Delsarte–Yudin bounds for 16 pure states on ℂP² with the Gaussian core exp(−3r²)

N = 16 pure states of a system with 3 levels act as classical particles. Unit vectors x and y have the distance r = √(1 − |⟨x,y⟩|²). The energy E sums exp(−3r²) over all 120 pairs, and E₀ is its minimum.

Bounds are rounded outwards (lower ones down, upper ones up). Gaps come from the printed bounds, and shares of the gap are rounded so that they add up.

With t = |⟨x,y⟩|², a pair has f(t) = exp(3t − 3). The zonal polynomials of ℂP² are P₁ = (3t − 1)/2, P₂ = (10t² − 8t + 1)/3, P₃ = (35t³ − 45t² + 15t − 1)/4, P₄ = (126t⁴ − 224t³ + 126t² − 24t + 1)/5, … By the addition theorem, each structure factor S_k = 1 + (1/8) Σ_pairs P_k(t) is a sum of squares. For h = Σ c_k P_k,
E = 128 c₀ − 8 h(1) + Σ_pairs (f − h) + 8 Σ_(k≥1) c_k S_k,
so E₀ ≥ 128 c₀ − 8 h(1) if h ≤ f and c₁, c₂, … ≥ 0.

Where should h touch f? The uniform moments are ⟨t^j⟩ = 1/3, 1/6, 1/10, … If S₁ to S_m vanished, a particle's 15 partners would have Σ t^j = 16⟨t^j⟩ − 1 = 13/3, 5/3, 3/5, … up to j = m. Rule m, the Gauss or Radau quadrature for these sums, puts w partners at each root t of a polynomial. As f's derivatives are nonnegative, its Hermite interpolant there is an h ≤ f. Each has c_k ≥ 0, and proves E₀ ≥ 8 Σ w f. The last column is the rule's own 1 + Σ w P_(m+1)(t), which no real configuration can make negative. All entries are calculated from the unrounded t and w.
m | polynomial | t (w) | f(t) | lower bound | S_(m+1)
1 | 45t − 13 | 0.289 (15) | 0.1184 | 14.21 | −1.4
2 | t(13t − 5) | 0 (3.73), 5/13 (11.27) | 0.04979, 0.1578 | 15.713 | 0.36
At m = 3, 35t² − 10t − 1 has a root outside (0, 1). Rule 2 has S₄ = 2.7, S₅ = −0.10, S₆ = 1.1, S₇ = 0.99, S₈ = 1.5.

For an explicit h of degree 2, round the nodes to 0, 0.4, 0.4 (doubled where h is tangent). Calculated unrounded and shown to 6 decimals, f's divided differences are
order 0: 0.049787, 0.165299, 0.165299
order 1: 0.28878, 0.495897
order 2: 0.517793
h = 0.049787 + 0.28878t + 0.517793t(t − 0.4)
= 0.049787 + 0.081662t + 0.517793t²
= 0.163307 + 0.330598 P₁ + 0.155338 P₂.
Here f − h = t(t − 0.4)² f⁽³⁾(ξ)/6 ≥ 0, h(1) = 0.64924 and E₀ ≥ 15.70.

Rule 2 violates S₅ ≥ 0. Linear programs go further, with h ≤ f proved in interval arithmetic.
degree | k > 2 held at S_k ≈ 0 | nearest shells t (w) with w ≥ 0.01, uncertified | lower bound | next S_k ≤ −0.002 (k ≤ 14) | seconds
5 | 5 | 0.005 (3.83), 0.386 (11.17) | 15.722 | – | 0.03

The best of 1000 numerical descents has, numerically, 6 kinds of site (6 + 3 + 3 + 2 + 1 + 1), with t from 0 to 0.483. Its verified energy gives 15.722 ≤ E₀ ≤ 15.829. Random positions average 21.356, so the correlation energy (the amount that the upper bound saves) is 5.527. Relative to the correlation energy, the gap is 29% at degree 1, 2.1% at 2 and 1.9% at 5.

Of the remaining gap of 0.107, Σ (f − h) supplies 47.3% (all shares are uncertified, and from unrounded values). Here the trial's pairs are assigned to the relaxed optimum's nearest shell in t:
r | partners, relaxed | partners, trial | share of gap
0.783 | 11.2 | 11.25 | 45.3%
0.998 | 3.83 | 3.75 | 2.0%
The S_k supply 52.7%. Forbidding P_k at degree 5 adds the last column to the relative gap. A 0 means zero within the solvers' tolerance.
k | c_k | relaxed S_k | trial S_k | share of gap | loss
1 | 0.321 | 0 | 0.0013 | 3.2% | 156%
2 | 0.148 | 0 | 0.023 | 25.8% | 27%
3 | 0 | 0.38 | 0.51 | 0% | 0
4 | 0 | 2.6 | 2.3 | 0% | 0
5 | 0.0109 | 0 | 0.29 | 23.7% | 0.16%

No slack term can exceed the gap, so a ground state has every r ≥ 0.45 (by interval bounds on the last f − h; the trial's least is 0.719) and S₁ ≤ 0.107/(8c₁) ≤ 0.042.